A quantum dot with 13 nuclei, in a field

An electron spin 1/2 has H = 1000 Sᶻ + Σ A S·I (model values, MHz) with 1 × ⁷⁵As (I = 3/2, A = 30) and 12 × ²⁷Al (I = 5/2, A = 8). Bound the lowest energy E at M = Sᶻ + Σ Iᶻ = −19, 0 and 22.

Bounds are rounded outwards (lower ones down, upper ones up), and the pieces' minima and the coefficients in Hψ/ψ are rounded down. Gains and percentages come from the printed bounds.

A star of bonds has no sign problem, so by Perron–Frobenius each group's total spin K is maximal in the lowest state, K = (3/2, 30). Give each a piece A S·K + βSᶻ − μm, with m = Sᶻ + Kᶻ. These sum to H − μM if Σβ = 1000 + μ, and then E ≥ μM + the sum of their minima. Their lower Breit–Rabi levels are −A/4 − μm − ½√(A²(K+½)² + 2Aβm + β²), or AK/2 ± β/2 − μm in the stretched states m = ±(K+½). With μ = 0, β = (544, 456) gives E ≥ −295.674 − 349.385 = −645.059 at every M.

Barta's bound is E ≥ min Hψ/ψ for any ψ > 0, with the off-diagonal elements made negative. View a group as 2K qubits with n up, and take ψ = Π zⁿ. To the diagonal energy, flip-flops add −Σ|A|z(2K − n)/2 with the electron up, and −Σ|A|n/(2z) with it down.

M = −19. The basis state Sᶻ = −1/2, Kᶻ = (3/2, −20) gives E ≤ −(1000 + 30×3/2 − 8×20)/2 = −442.5. With μ = −4.8 the minima are:
  A = 30, β = 161, at m = 1: −7.5 + 4.8 − ½√(60² + 9660 + 161²) ≥ −101.671
  A = 8, β = 834.2, at m = −41/2: −2 − 98.4 − ½√(244² − 273617.6 + 834.2²) ≥ −447.462
So E ≥ −101.671 − 447.462 + 91.2 = −457.933. With z = (6.5, 3), Hψ/ψ is at least:
  electron up, Σn = 12: −655 + 112.5n₁ + 16n₂, least at (0, 12): −463
  electron down, Σn = 13: −357.5 − 17.308n₁ − 5.334n₂, least at (3, 10): −462.764
So E ≥ −463 by Barta. Diagonalizing 8 states certifies [−453.1754, −453.1753], with ⟨Kᶻ⟩ ≈ (1.42, −19.94).

M = 0. The basis state Sᶻ = −1/2, Kᶻ = (3/2, −1) gives E ≤ −(1000 + 30×3/2 − 8×1)/2 = −518.5. With μ = −3.9 the minima are:
  A = 30, β = 149.1, at m = 1: −7.5 + 3.9 − ½√(60² + 8946 + 149.1²) ≥ −96.843
  A = 8, β = 847, at m = −3/2: −2 − 5.85 − ½√(244² − 20328 + 847²) ≥ −442.769
So E ≥ −96.843 − 442.769 = −539.612. With z = (6.37, 6.37), Hψ/ψ is at least:
  electron up, Σn = 31: −1457.95 + 110.55n₁ + 29.48n₂, least at (0, 31): −544.07
  electron down, Σn = 32: −357.5 − 17.355n₁ − 4.628n₂, least at (3, 29): −543.777
So E ≥ −544.07 by Barta. Diagonalizing 8 states certifies [−534.1669, −534.1668], with ⟨Kᶻ⟩ ≈ (1.42, −0.94).

M = 22. The basis state Sᶻ = −1/2, Kᶻ = (3/2, 21) gives E ≤ −(1000 + 30×3/2 + 8×21)/2 = −606.5. With μ = −3.2 the minima are:
  A = 30, β = 246, at m = 1: −7.5 + 3.2 − ½√(60² + 14760 + 246²) ≥ −144.725
  A = 8, β = 750.8, at m = 43/2: −2 + 68.8 − ½√(244² + 258275.2 + 750.8²) ≥ −402.645
So E ≥ −144.725 − 402.645 − 70.4 = −617.77. With z = (9.85, 26.6), Hψ/ψ is at least:
  electron up, Σn = 53: −6469.75 + 162.75n₁ + 110.4n₂, least at (0, 53): −618.55
  electron down, Σn = 54: −357.5 − 16.523n₁ − 4.151n₂, least at (3, 51): −618.77
So E ≥ −618.77 by Barta. Diagonalizing 8 states certifies [−614.0718, −614.0717], with ⟨Kᶻ⟩ ≈ (1.47, 21.02).

Each bound's distance from the upper end of E's enclosure, relative to that end's gain below the basis state. The last two bounds optimize a log ψ that is quadratic in the n's:
M | gain | pieces | Barta | quadratic, lower | quadratic, upper
−19 | 10.6753 | 45% | 92% | −453.78 (5.7%) | −453.1712 (0.038%)
0 | 15.6668 | 35% | 63% | −534.62 (2.9%) | −534.1647 (0.013%)
22 | 7.5717 | 49% | 62% | −614.35 (3.7%) | −614.0709 (0.011%)